Contact wells on a network of wires

(a) A network has the vertices A, B, C, D, E, wires of lengths AB = 2, AC = 1, BD = 2, CE = 1 and AE = 1, and one infinite lead at A, one infinite lead at B, one infinite lead at D and one infinite lead at E. A continuous ψ on it has the energy ∫ψ′² − Σgᵢψ(i)², with g = (1, 2, 2, 3/2, 3/2) at the vertices. Enclose the lowest energy E₀.
(b) As in (a), with g = (1, 2, 2, 3/2, 2).
(c) As in (a), with g = (1, 2, 2, 3/2, 3).

Bounds are rounded outwards (lower ones down, upper ones up). Gaps and percentages come from the rounded numbers as printed.

(a) At fixed values v on the wells, the least ∫(ψ′² + κ²ψ²) is κv·Mv. A stretch of length L adds coth κL to M's diagonal at both ends and −1/sinh κL between them, and a half-line adds 1. So E₀ ≥ −κ² exactly when κM − diag g ≥ 0, and as no off-diagonal entry is positive it is enough that κ(Mv)ᵢ ≥ gᵢvᵢ for one positive v. Rational e^κ makes M rational.

κ = ln 5 gives (coth, 1/sinh) = (13/12, 5/12) for L = 1 and (313/312, 25/312) for L = 2. With v = (1, 1, 1, 1, 1),
  (127/39) ln 5 ≥ 1, as (Mv)₁ = 1301/312 − 25/312 − 5/12 − 5/12 = 127/39
  (37/13) ln 5 ≥ 2, as (Mv)₂ = −25/312 + 469/156 − 25/312 = 37/13
  (4/3) ln 5 ≥ 2, as (Mv)₃ = −5/12 + 13/6 − 5/12 = 4/3
  (25/13) ln 5 ≥ 3/2, as (Mv)₄ = −25/312 + 625/312 = 25/13
  (7/3) ln 5 ≥ 3/2, as (Mv)₅ = −5/12 − 5/12 + 19/6 = 7/3
so E₀ ≥ −ln²5 > −2.591.

κ = ln 3 gives (coth, 1/sinh) = (5/4, 3/4) for L = 1 and (41/40, 9/40) for L = 2. With v = (2, 1, 6, 1, 3),
  (83/40) ln 3 ≥ 2, as (Mv)₁ = 181/20 − 9/40 − 9/2 − 9/4 = 83/40
  (19/8) ln 3 ≥ 2, as (Mv)₂ = −9/20 + 61/20 − 9/40 = 19/8
  (45/4) ln 3 ≥ 12, as (Mv)₃ = −3/2 + 15 − 9/4 = 45/4
  (9/5) ln 3 ≥ 3/2, as (Mv)₄ = −9/40 + 81/40 = 9/5
  (9/2) ln 3 ≥ 9/2, as (Mv)₅ = −3/2 − 9/2 + 21/2 = 9/2
so E₀ ≥ −ln²3 > −1.207.

κ = ln(11/4) gives (coth, 1/sinh) = (137/105, 88/105) for L = 1 and (14897/14385, 3872/14385) for L = 2. Then v = (1, 0, 2, 0, 1) has Mv = (30652/14385, −3872/14385, 124/35, 0, 23/21), and κv·Mv = (30652/14385 + 248/35 + 23/21) ln(11/4) < 1 + 8 + 3/2 = Σgv². So E₀ ≤ −ln²(11/4) < −1.023.

So −1.207 ≤ E₀ ≤ −1.023, a gap of 17% of |E₀|. Numerically (uncertified) E₀ ≈ −1.1121. On the same scale the lower bounds −2.591 and −1.207 miss it by 133% and 8.5%, and the upper by 8.0%.

(b) κ = ln 5 gives (coth, 1/sinh) = (13/12, 5/12) for L = 1 and (313/312, 25/312) for L = 2. With v = (1, 1, 1, 1, 1),
  (127/39) ln 5 ≥ 1, as (Mv)₁ = 1301/312 − 25/312 − 5/12 − 5/12 = 127/39
  (37/13) ln 5 ≥ 2, as (Mv)₂ = −25/312 + 469/156 − 25/312 = 37/13
  (4/3) ln 5 ≥ 2, as (Mv)₃ = −5/12 + 13/6 − 5/12 = 4/3
  (25/13) ln 5 ≥ 3/2, as (Mv)₄ = −25/312 + 625/312 = 25/13
  (7/3) ln 5 ≥ 2, as (Mv)₅ = −5/12 − 5/12 + 19/6 = 7/3
so E₀ ≥ −ln²5 > −2.591.

κ = ln(10/3) gives (coth, 1/sinh) = (109/91, 60/91) for L = 1 and (10081/9919, 1800/9919) for L = 2. With v = (1, 1, 3, 1, 2),
  (9262/9919) ln(10/3) ≥ 1, as (Mv)₁ = 43762/9919 − 1800/9919 − 180/91 − 120/91 = 9262/9919
  (291/109) ln(10/3) ≥ 2, as (Mv)₂ = −1800/9919 + 30081/9919 − 1800/9919 = 291/109
  (474/91) ln(10/3) ≥ 6, as (Mv)₃ = −60/91 + 654/91 − 120/91 = 474/91
  (200/109) ln(10/3) ≥ 3/2, as (Mv)₄ = −1800/9919 + 20000/9919 = 200/109
  (54/13) ln(10/3) ≥ 4, as (Mv)₅ = −60/91 − 180/91 + 618/91 = 54/13
so E₀ ≥ −ln²(10/3) > −1.450.

κ = ln 3 gives (coth, 1/sinh) = (5/4, 3/4) for L = 1 and (41/40, 9/40) for L = 2. Then v = (1, 0, 3, 0, 2) has Mv = (31/40, −9/40, 21/4, 0, 4), and κv·Mv = (31/40 + 63/4 + 8) ln 3 < 1 + 18 + 8 = Σgv². So E₀ ≤ −ln²3 < −1.206.

So −1.450 ≤ E₀ ≤ −1.206, a gap of 20% of |E₀|. Numerically (uncertified) E₀ ≈ −1.2220. On the same scale the lower bounds −2.591 and −1.450 miss it by 112% and 19%, and the upper by 1.3%.

(c) κ = ln 5 gives (coth, 1/sinh) = (13/12, 5/12) for L = 1 and (313/312, 25/312) for L = 2. With v = (1, 1, 1, 1, 1),
  (127/39) ln 5 ≥ 1, as (Mv)₁ = 1301/312 − 25/312 − 5/12 − 5/12 = 127/39
  (37/13) ln 5 ≥ 2, as (Mv)₂ = −25/312 + 469/156 − 25/312 = 37/13
  (4/3) ln 5 ≥ 2, as (Mv)₃ = −5/12 + 13/6 − 5/12 = 4/3
  (25/13) ln 5 ≥ 3/2, as (Mv)₄ = −25/312 + 625/312 = 25/13
  (7/3) ln 5 ≥ 3, as (Mv)₅ = −5/12 − 5/12 + 19/6 = 7/3
so E₀ ≥ −ln²5 > −2.591.

κ = ln(7/2) gives (coth, 1/sinh) = (53/45, 28/45) for L = 1 and (2417/2385, 392/2385) for L = 2. With v = (11, 2, 32, 1, 28),
  (24796/2385) ln(7/2) ≥ 11, as (Mv)₁ = 22924/477 − 784/2385 − 896/45 − 784/45 = 24796/2385
  (9734/2385) ln(7/2) ≥ 4, as (Mv)₂ = −4312/2385 + 14438/2385 − 392/2385 = 9734/2385
  (460/9) ln(7/2) ≥ 64, as (Mv)₃ = −308/45 + 3392/45 − 784/45 = 460/9
  (4018/2385) ln(7/2) ≥ 3/2, as (Mv)₄ = −784/2385 + 4802/2385 = 4018/2385
  (336/5) ln(7/2) ≥ 84, as (Mv)₅ = −308/45 − 896/45 + 4228/45 = 336/5
so E₀ ≥ −ln²(7/2) > −1.570.

κ = ln(10/3) gives (coth, 1/sinh) = (109/91, 60/91) for L = 1 and (10081/9919, 1800/9919) for L = 2. Then v = (1, 0, 2, 0, 2) has Mv = (1354/763, −1800/9919, 256/91, 0, 438/91), and κv·Mv = (1354/763 + 512/91 + 876/91) ln(10/3) < 1 + 8 + 12 = Σgv². So E₀ ≤ −ln²(10/3) < −1.449.

So −1.570 ≤ E₀ ≤ −1.449, a gap of 7.8% of |E₀|. Numerically (uncertified) E₀ ≈ −1.5536. On the same scale the lower bounds −2.591 and −1.570 miss it by 67% and 1.1%, and the upper by 6.7%.